Temple and Schur bounds for Mn₃ as a triangle

Site 1 is Mn⁴⁺ (s = 3/2); sites 2, 3 are Mn³⁺ (s = 2). H = Σ J Sᵢ·Sⱼ over 3 bonds (model values, cm⁻¹):
J = 30 on 1–3
J = 26 on 1–2
J = 12 on 2–3
Bound E(S), the lowest energy of total spin S, and find the ground state's spin.

Bounds are rounded outwards (lower ones down, upper ones up), and the squared elements w and the terms of Schur's sum are rounded up. Errors and differences come from the printed numbers.

With S(…) summing spins, H is H₀ = 12 S₂·S₃ + 26 S₁·S(2,3) plus V = 4 S₁·S₃. If S(2,3) has spin a, H₀ has Kambe's levels ε = −7 a(a+1) + 13 S(S+1) − 120.75. Also 4 S₁·S₃ ≥ −4×(3/2)×(2 + 1) = −18.

By Weyl, a sector's nth level is at least its nth ε − 18; ρ is this bound for n = 2. Its first Kambe state has ⟨H⟩ = η ≥ E, where each bond of V adds J × projection factors × the dot product of the groups it joins. V's squared elements w to other states follow from 6j symbols, and only nonzero ones are listed. Temple gives E ≥ η − Σw/(ρ − η) if η < ρ. The Schur complement gives E ≥ L if L < ρ and Σ w/(ε − 18 − L) ≤ η − L.

S = 3/2, 4 multiplets: a = 3 at ε = −156, 2 at −114, 1 at −86, 0 at −72.
  η = −156 + 4×(1/2)×(−6) = −168, and ρ = −132.
  To a = 2 at −114: w = 4²×9/5 = 28.8
  Temple: E ≥ −168 − 28.8/36 ≥ −168.800.
  Schur: L = −168.783 works, as 28.8/36.783 ≤ 0.783 ≤ 0.783.

S = 1/2, 2 multiplets: a = 2 at ε = −153, 1 at −125.
  η = −153 + 4×(1/2)×(−9/2) = −162, and ρ = −143.
  To a = 1 at −125: w = 4²×21/16 = 21
  Temple: E ≥ −162 − 21/19 ≥ −163.106.
  Schur: L = −163.048 works, as 21/20.048 ≤ 1.0475 ≤ 1.048.

S = 5/2, 4 multiplets: a = 4 at ε = −147, 3 at −91, 2 at −49, 1 at −21.
  η = −147 + 4×(1/2)×(−15/2) = −162, and ρ = −109.
  To a = 3 at −91: w = 4²×135/112 < 19.29
  Temple: E ≥ −162 − 19.29/53 ≥ −162.364.
  Schur: L = −162.362 works, as 19.29/53.362 ≤ 0.3615 ≤ 0.362.

Diagonalization certifies −168.60307 ≤ E(3/2) ≤ −168.60306. Errors from that upper end, relative to η − E ≈ −168 + 168.60306 = 0.60306, with Schur and Ritz keeping the lowest Kambe states exactly:
  Weyl: ≥ −174 (895%)
  Temple: ≥ −168.800 (33%)
  1 state: ≥ −168.783 (30%), ≤ −168 (100%)
  2 states: ≥ −168.6055 (0.40%), ≤ −168.592 (1.8%)
  3 states: ≥ −168.60310 (<0.01%), ≤ −168.60289 (0.028%)
Second-order perturbation theory, −168 − 28.8/42 ≈ −168.686, is too low by 14% of η − E.

For other spins Weyl gives E(7/2) ≥ −74 from a = 4, E(9/2) ≥ 43 from a = 4, E(11/2) ≥ 186 from a = 4. So S = 3/2 is lowest, by between −163.048 + 168.60306 = 5.55506 and −162 + 168.60307 = 6.60307 cm⁻¹.